Hydrogen in a spherical cavity with a harmonic potential: hypervirial bounds

In atomic units, H = −½∇² − 1/r + 0.03125r² acts in the 3D continuum region r < 2, with ψ = 0 at r = 2. Use moments of the density to locate E, the lowest level with ℓ = 2, and its force on the wall at r = R = 2, meaning −∂E/∂R at fixed potential. Levels are counted within that sector.

Bounds, including intermediate ones, are rounded outwards (lower ones down, upper ones up), and the e at which the search starts is rounded down. Gaps come from the printed numbers.

With r = 2x and e = 8E, u = r × (radial function) obeys −u″ + Qu = eu, where Q = 6/x² − 4/x + x². Let ∫u² dx = 1 and w = u′(1)². For g(0) = 0, the commutator with g∂ + ∂g gives ⟨Dg⟩ = g(1)w, where Dg = ½g‴ + 2(e − Q)g′ − Q′g. So
  g = x: w = 2e + 4⟨1/x⟩ − 4⟨x²⟩
  g = x²: w = 4e⟨x⟩ − 12⟨1/x⟩ + 12 − 6⟨x³⟩
  g = x³: w = 6e⟨x²⟩ − 21 + 20⟨x⟩ − 8⟨x⁴⟩
  g = x⁴: w = 8e⟨x³⟩ − 24⟨x⟩ + 28⟨x²⟩ − 10⟨x⁵⟩
  g = x⁵: w = 10e⟨x⁴⟩ − 18⟨x²⟩ + 36⟨x³⟩ − 12⟨x⁶⟩
  g = x⁶: w = 12e⟨x⁵⟩ + 44⟨x⁴⟩ − 14⟨x⁷⟩
  g = x⁷: w = 14e⟨x⁶⟩ + 33⟨x⁴⟩ + 52⟨x⁵⟩ − 16⟨x⁸⟩
  g = x⁸: w = 16e⟨x⁷⟩ + 84⟨x⁵⟩ + 60⟨x⁶⟩ − 18⟨x⁹⟩
If Dg > 0 inside and g(1) ≤ 0, the two sides have opposite signs, so no level has that e. Dg is linear in e, so checking two energies excludes all between. The windows below are placed knowing the levels, from local-energy bounds.

The term 0.03125r² is at least 0. Removing the wall at r = 2 lowers every level, to the Coulomb level n = 2 + 1 = 3, so E ≥ −1²/(2·3²) ≥ −0.05556. The search therefore starts at e = −1.

g = 2x − 5x² + 3x³ has g(1) = 0 and
  x·Dg = e(4x − 20x² + 18x³) + 68 − 123x + 60x² − 8x³ + 30x⁴ − 24x⁵.
At e = −1 that is 68 − 127x + 80x² − 26x³ + 30x⁴ − 24x⁵, whose coefficients of x^j(1 − x)^(5 − j) are 68, 213, 252, 132, 50, 1.
At e = 13 that is 68 − 71x − 200x² + 226x³ + 30x⁴ − 24x⁵, which stays above 0.94 on 0 < x < 1, coming closest near x = 0.71.
This excludes −1 ≤ e ≤ 13.

g = x − 6x² + 26x³ − 53x⁴ + 46x⁵ − 14x⁶ has g(1) = 0 and
  x·Dg = e(2x − 24x² + 156x³ − 424x⁴ + 460x⁵ − 168x⁶) + 76 − 618x + 1792x² − 2316x³ + 1692x⁴ − 824x⁵ + 530x⁶ − 552x⁷ + 196x⁸.
At e = 13 that is 76 − 592x + 1480x² − 288x³ − 3820x⁴ + 5156x⁵ − 1654x⁶ − 552x⁷ + 196x⁸, which stays above 1.9 on 0 < x < 1, coming closest near x = 1.
At e = 20 that is 76 − 578x + 1312x² + 804x³ − 6788x⁴ + 8376x⁵ − 2830x⁶ − 552x⁷ + 196x⁸, which stays above 0.88 on 0 < x < 1, coming closest near x = 0.69.
This excludes 13 ≤ e ≤ 20.

g = 3x − 50x² + 366x³ − 1416x⁴ + 2971x⁵ − 3380x⁶ + 1959x⁷ − 453x⁸ has g(1) = 0 and
  x·Dg = e(6x − 200x² + 2196x³ − 11328x⁴ + 29710x⁵ − 40560x⁶ + 27426x⁷ − 7248x⁸) + 612 − 8286x + 41304x² − 93138x³ + 107256x⁴ − 87001x⁵ + 77976x⁶ − 62832x⁷ + 47320x⁸ − 31344x⁹ + 8154x¹⁰.
At e = 39 that is 612 − 8052x + 33504x² − 7494x³ − 334536x⁴ + 1071689x⁵ − 1503864x⁶ + 1006782x⁷ − 235352x⁸ − 31344x⁹ + 8154x¹⁰, which stays above 1.1 on 0 < x < 1, coming closest near x = 0.55.
At e = 49 that is 612 − 7992x + 31504x² + 14466x³ − 447816x⁴ + 1368789x⁵ − 1909464x⁶ + 1281042x⁷ − 307832x⁸ − 31344x⁹ + 8154x¹⁰, which stays above 0.67 on 0 < x < 1, coming closest near x = 0.45.
This excludes 39 ≤ e ≤ 49.

Local-energy bounds show that the lowest level is the only one between e = 20 and 39, with the next Δ ≈ 47.8 higher. For each degree of g, linear programs extend chains of excluded windows inwards from those two values until the steps become small, each aimed part of the way to the known level and checked exactly. On what is left, any g with g(1) = 1 puts w between the extremes of Dg.
degree | new windows | e ≥ | e ≤ | gap/Δ | w ≥ | w ≤ | seconds
4 | 0 | 20 | 39 | 0.40 | 44 | 84 | 0.06
6 | 3 | 23 | 39 | 0.33 | 50 | 84 | 0.1
8 | 13 | 26.1 | 28.1 | 0.042 | 57.1 | 61.1 | 0.3
10 | 11 | 26.97 | 27.15 | 0.0038 | 58.92 | 59.27 | 0.4
12 | 12 | 27.0409 | 27.0501 | 1.9e-4 | 59.056 | 59.075 | 0.6
14 | 11 | 27.04595 | 27.04635 | 8.4e-6 | 59.06645 | 59.06725 | 0.7
The best of these give 3.380743 ≤ E ≤ 3.380794, and the force w/(2R³) = w/16 lies between 3.691653 and 3.691704.

The eigenfunction has e ≈ 27.05, ⟨1/x⟩ ≈ 1.669, ⟨x⟩ ≈ 0.6366 and ⟨x²⟩ ≈ 0.4254 (uncertified), so the first relation reads w ≈ 54.10 + 6.68 − 1.70 ≈ 59.1.